First hole band in a continuum model of alternately twisted trilayer MoS₂ at 3.7°

Take a moiré period of 4.9 nm and a mass of 0.55 mₑ, rounded so that a wave p = (h, j), in reciprocal vectors 60° apart, costs 152|p|² = 152(h² + hj + j²) meV. Summing over g = (1, 0), (−1, 1), (0, −1), and with illustrative couplings, one valley's holes see −30 Σ cos(g·r + 128°) in layer 1, −60 Σ cos(g·r − 128°) in layer 2 and −30 Σ cos(g·r + 128°) in layer 3. Tunnelling out of layer 2 multiplies by −24 Σ exp(iq·r), over q = (−1/3, −1/3), (2/3, −1/3), (−1/3, 2/3). Bloch vector k has p = k + G + K in layers 1 and 3 and k + G − K in layer 2, with K = (1/3, 1/3). G is any reciprocal vector. With bands E₁(k) ≤ E₂(k) ≤ …, bound the first one's width W and the gap Δ = min E₂ − max E₁, and test whether the band is topological.

Bounds not marked as approximate are rounded outwards (lower ones down, upper ones up), scaled squared distances up and margins down. Percentages and bounds on W and Δ come from the printed numbers.

The potential is at least −178.3 and the tunnelling at most 101.9 in norm, so H ≥ 152|p|² − 280.2. Using that on the waves beyond a cutoff, in the Schur complement, gives a lower matrix to set against Ritz's. At Γ and ±K, combine each wave with its turns by 120°, which takes (1, 0) to (−1, 1), and by 240°, weighted by 1, ωᵐ and ω²ᵐ, with ω = exp(2πi/3). H conserves this rotation index m, and the waves with |p|² ≤ 1/3 give these small matrices:

k | m | layer: diagonal entry | size of coupling | lowest level ≤ | with more waves
Γ | 0 | 1: 152/3 − 30 cos 128° ≈ 69.14; 2: 152/3 − 60 cos 128° ≈ 87.61; 3: 152/3 − 30 cos 128° ≈ 69.14 | 48, 48 | 9.9 | [6.3, 6.4]
Γ | 1 | 1: 152/3 − 30 cos 248° ≈ 61.90; 2: 152/3 − 60 cos 248° ≈ 73.14; 3: 152/3 − 30 cos 248° ≈ 61.90 | 24, 24 | 33.2 | [15.4, 15.5]
Γ | 2 | 1: 152/3 − 30 cos 8° ≈ 20.96; 2: 152/3 − 60 cos 8° ≈ −8.75; 3: 152/3 − 30 cos 8° ≈ 20.96 | 24, 24 | −30.9 | [−43.3, −43.2]
K | 0 | 1: 152/3 − 30 cos 128° ≈ 69.14; 2: 0; 3: 152/3 − 30 cos 128° ≈ 69.14 | 24√3, 24√3 | −33.6 | [−56.9, −56.8]
K | 1 | 1: 152/3 − 30 cos 8° ≈ 20.96; 3: 152/3 − 30 cos 8° ≈ 20.96 | 0 | 21.0 | [3.7, 3.8]
K | 2 | 1: 152/3 − 30 cos 248° ≈ 61.905; 3: 152/3 − 30 cos 248° ≈ 61.905 | 0 | 62.0 | [33.7, 33.8]
−K | 0 | 1: 0; 2: 152/3 − 60 cos 128° ≈ 87.61; 3: 0 | 24√3, 24√3 | −29.5 | [−35.6, −35.5]
−K | 1 | 2: 152/3 − 60 cos 8° ≈ −8.75 | – | −8.7 | [−39.4, −39.3]
−K | 2 | 2: 152/3 − 60 cos 248° ≈ 73.14 | – | 73.2 | [38.7, 38.8]

In the whole zone |k| ≤ 1/√3, and one lower matrix serves for all levels below 8 if the omitted waves lie higher:

waves | omitted waves at least | upper − lower for E₁ and E₂ at the corners
36 | 152(√(13/3) − 1/√3)² − 280.2 ≈ 64 | up to about 20
63 | 152(√(19/3) − 1/√3)² − 280.2 ≈ 291 | up to about 0.33
108 | 152(√(31/3) − 1/√3)² − 280.2 ≈ 777 | up to about 0.0019

The rotations and a mirror with complex conjugation leave 1/6 of the zone, a triangle with corners Γ = (0, 0), K′ = (2/3, −1/3) and K = (1/3, 1/3) (K′ is equivalent to −K). Cut it into cells, and let μ ≤ E₁ be the lower matrix's least eigenvalue. For any point c, μ − 152|k − c|² is concave in k, so its least value at the corners bounds the whole cell. With rounded entries, four triangles give E₁ ≥ −61.6:

corners | μ there | c | 152 × squared distance to c | least difference
Γ, (1/3, −1/6), (1/6, 1/6) | −43.3, −44.8, −50.5 | (0.19, 0.08) | 8.8, 7.0, 1.0 | −52.1
(1/6, 1/6), (1/3, −1/6), K | −50.5, −44.8, −56.9 | (0.33, 0.16) | 3.9, 16.1, 4.7 | −61.6
(1/3, −1/6), (1/2, 0), K | −44.8, −50.6, −56.9 | (0.33, 0.16) | 16.1, 4.2, 4.7 | −61.6
(1/3, −1/6), K′, (1/2, 0) | −44.8, −39.4, −50.6 | (0.45, −0.05) | 6.3, 10.1, 1.2 | −51.8

From above, freeze each cell's lowest state at its centre. Its energy is convex in k, so the corners prove E₁ ≤ −33.3:

corners | frozen state's energy there
Γ, (1/3, −1/6), (1/6, 1/6) | −37.5, −40.6, −44.7
(1/6, 1/6), (1/3, −1/6), K | −49.6, −33.4, −51.1
(1/3, −1/6), (1/2, 0), K | −33.3, −49.7, −51.1
(1/3, −1/6), K′, (1/2, 0) | −40.3, −34.7, −45.4

E₂ is bounded from below like E₁, after adding to the lower matrix a large multiple of the projector on the centre's lowest state, which has rank one. Conversely, E₁ ≤ −56.897 at K, E₁ ≥ −39.339 at K′ and E₂ ≤ −35.589 at K′, so Δ ≤ 3.750 and W ≥ 17.558. The slack is the distance to that, as a share of it. Now bisect the worst cell repeatedly, each half keeping its parent's bound if that is better. Here the corner values and distances aren't rounded.

triangles, at most | min E₁ ≥ | max E₁ ≤ | min E₂ ≥ | W ≤ | slack | time
4 | −61.3 | −33.3 | −36.6 | 28.0 | 59% | 0.3 s
16 | −56.93 | −39.07 | −35.60 | 17.86 | 1.7% | 1.2 s
64 | −56.928 | −39.337 | −35.592 | 17.591 | 0.19% | 1.9 s

So 17.558 ≤ W ≤ 17.591 and 3.745 ≤ Δ ≤ 3.750 meV. The band is isolated, with Δ/W ≥ 0.21, and has m = 2, 0 and 1 at Γ, K and −K. Up to sign, their sum is the Chern number modulo 3, so that is a multiple of 3, perhaps zero.

As the bias (half of which is added to layer 1, and half taken from the last layer) varies from its 0 meV, these are the lowest state's m and the least margin by which it lies below the next:

bias | Γ | K | −K
0 | 2, by 49 | 0, by 60 | 1, by 3.7
5 | 2, by 49 | 0, by 60 | 1, by 3.5
15 | 2, by 49 | 0, by 56 | 1, by 2.1
40 | 2, by 40 | 0, by 46 | 0, by 5.4
80 | 2, by 28 | 0, by 28 | 0, by 21

So bands 1 and 2 touch at −K between 15 and 40.